An electron around a charged core in a spherical shell: local-energy bounds

In effective atomic units, H = −½∇² − 0.0625/r⁴ − 1/r acts in the 3D continuum region 0.5 < r < 1, with ψ = 0 on both walls. The core's polarizability is 0.125. Bound E, the lowest level with ℓ = 1, from both sides. Levels are counted within that sector.

Bounds, including intermediate ones, are rounded outwards (lower ones down, upper ones up). Gaps and shortfalls come from the printed numbers.

Since −0.0625/r⁴ − 1/r ≥ −3, and the lowest level without it is at least 21.59, E ≥ 18.59. The term −0.0625/r⁴ is at least −1. Removing the walls at r = 0.5 and 1 lowers every level, to the Coulomb level n = 1 + 1 = 2, so E ≥ −1²/(2·2²) − 1 = −1.125. A share 0.076 of the kinetic energy holds −1/r above its level n = 2, −0.125/0.076. The other 0.924 sees the empty cavity, whose lowest level exceeds 21.59, so E ≥ 0.924·21.59 − 0.125/0.076 − 1 ≥ 17.30.

Put r = 0.5 + ½x and write the radial function as f(x)/r. On 0 < x < 1,
  Hf = [−(2 + 8x + 12x² + 8x³ + 2x⁴)f″ + (1 + 2x − 2x² − 2x³)f]/(1 + 4x + 6x² + 4x³ + x⁴).
The boundary conditions are f(0) = 0 and f(1) = 0. If f > 0 inside, E lies between the extremes of the local energy e = Hf/f (Barta). For e to stay finite, f needs f″(0) = 0 and f″(1) = 0.

Degree 4 allows:
  f = x(1 − x)(1 + x − x²) = x − 2x³ + x⁴,
  f′ = 1 − 6x² + 4x³,
  f″ = −12x + 12x²,
  (1 + 4x + 6x² + 4x³ + x⁴)·Hf = 25x + 74x² + 44x³ − 53x⁴ − 66x⁵ − 22x⁶ − 2x⁷,
  e = (25 + 99x + 143x² + 90x³ + 24x⁴ + 2x⁵)/(1 + 5x + 9x² + 6x³ − x⁴ − 3x⁵ − x⁶).
Expand both polynomials in x^j(1 − x)^(6 − j):
j | numerator | denominator | ratio
0 | 25 | 1 | 25.00
1 | 249 | 11 | 22.64
2 | 1013 | 49 | 20.67
3 | 2152 | 112 | 19.21
4 | 2517 | 136 | 18.51
5 | 1537 | 80 | 19.21
6 | 383 | 16 | 23.94
The denominators are positive, so f has no other zero and e is a weighted mean of the ratios. Rows 4 and 0, rounded outwards, prove 18.50 ≤ E ≤ 25.00.

Degree 8 does better:
  f = x(1 − x)(236 + 236x − 138x² − 158x³ + 21x⁴ + 61x⁵ − 19x⁶) = 236x − 374x³ − 20x⁴ + 179x⁵ + 40x⁶ − 80x⁷ + 19x⁸,
  f′ = 236 − 1122x² − 80x³ + 895x⁴ + 240x⁵ − 560x⁶ + 152x⁷,
  f″ = −2244x − 240x² + 3580x³ + 1200x⁴ − 3360x⁵ + 1064x⁶,
  (1 + 4x + 6x² + 4x³ + x⁴)·Hf = 4724x + 18904x² + 20842x³ − 11448x⁴ − 38545x⁵ − 16622x⁶ + 14730x⁷ + 11133x⁸ − 1674x⁹ − 2006x¹⁰ − 38x¹¹,
  e = (4724 + 23628x + 44470x² + 33022x³ − 5523x⁴ − 22145x⁵ − 7415x⁶ + 3718x⁷ + 2044x⁸ + 38x⁹)/(236 + 1180x + 2222x² + 1650x³ − 259x⁴ − 1119x⁵ − 419x⁶ + 216x⁷ + 151x⁸ − 15x⁹ − 19x¹⁰).
Expand both polynomials in x^j(1 − x)^(10 − j):
j | numerator | denominator | ratio
0 | 4724 | 236 | 20.0169
1 | 70868 | 3540 | 20.0192
2 | 469702 | 23462 | 20.0197
3 | 1806270 | 90226 | 20.0194
4 | 4447583 | 222187 | 20.0173
5 | 7296075 | 364561 | 20.0133
6 | 8036853 | 401631 | 20.0105
7 | 5839870 | 291792 | 20.0138
8 | 2666223 | 133176 | 20.0203
9 | 688563 | 34416 | 20.0071
10 | 76561 | 3824 | 20.0212
Rows 9 and 10, rounded outwards, prove 20.0070 ≤ E ≤ 20.0212. Subdivision sharpens that to 20.0140 ≤ E ≤ 20.0212, with e least near x = 0.57.

The next level in the sector is Δ ≈ 59.3 higher. Polynomials fitted to flatten e about a numerical solution's energy, checked exactly, give:
degree | lower | upper | gap/Δ | seconds
6 | 19.91 | 20.12 | 0.0035 | 0.009
8 | 20.0140 | 20.0163 | 3.9e-5 | 0.01
10 | 20.01505 | 20.01522 | 2.9e-6 | 0.02
12 | 20.0151332 | 20.0151401 | 1.2e-7 | 0.02

At E ≈ 20.015 the eigenfunction's series begins x − 1.58x³ − 0.0833x⁴ + 0.753x⁵, and f/236 begins x − 1.58x³ − 0.0847x⁴ + 0.758x⁵. The printed f of degree 8 has ⟨r⟩ ≈ 0.7505, against 0.7505 for the eigenfunction (both uncertified). Its bounds are 1.2e-4 Δ apart, while its mean energy agrees with E to 1e-8 Δ. The comparison bounds fall short of the best upper bound by 0.024 Δ (potential's minimum), 0.36 Δ (free atom) and 0.046 Δ (shared kinetic energy).

Local-energy bounds on the same level as the outer wall moves:
outer wall's r | lower | upper
0.85 | 40.714 | 40.715
0.95 | 24.691 | 24.692
1 | 20.015 | 20.016
1.15 | 11.839 | 11.840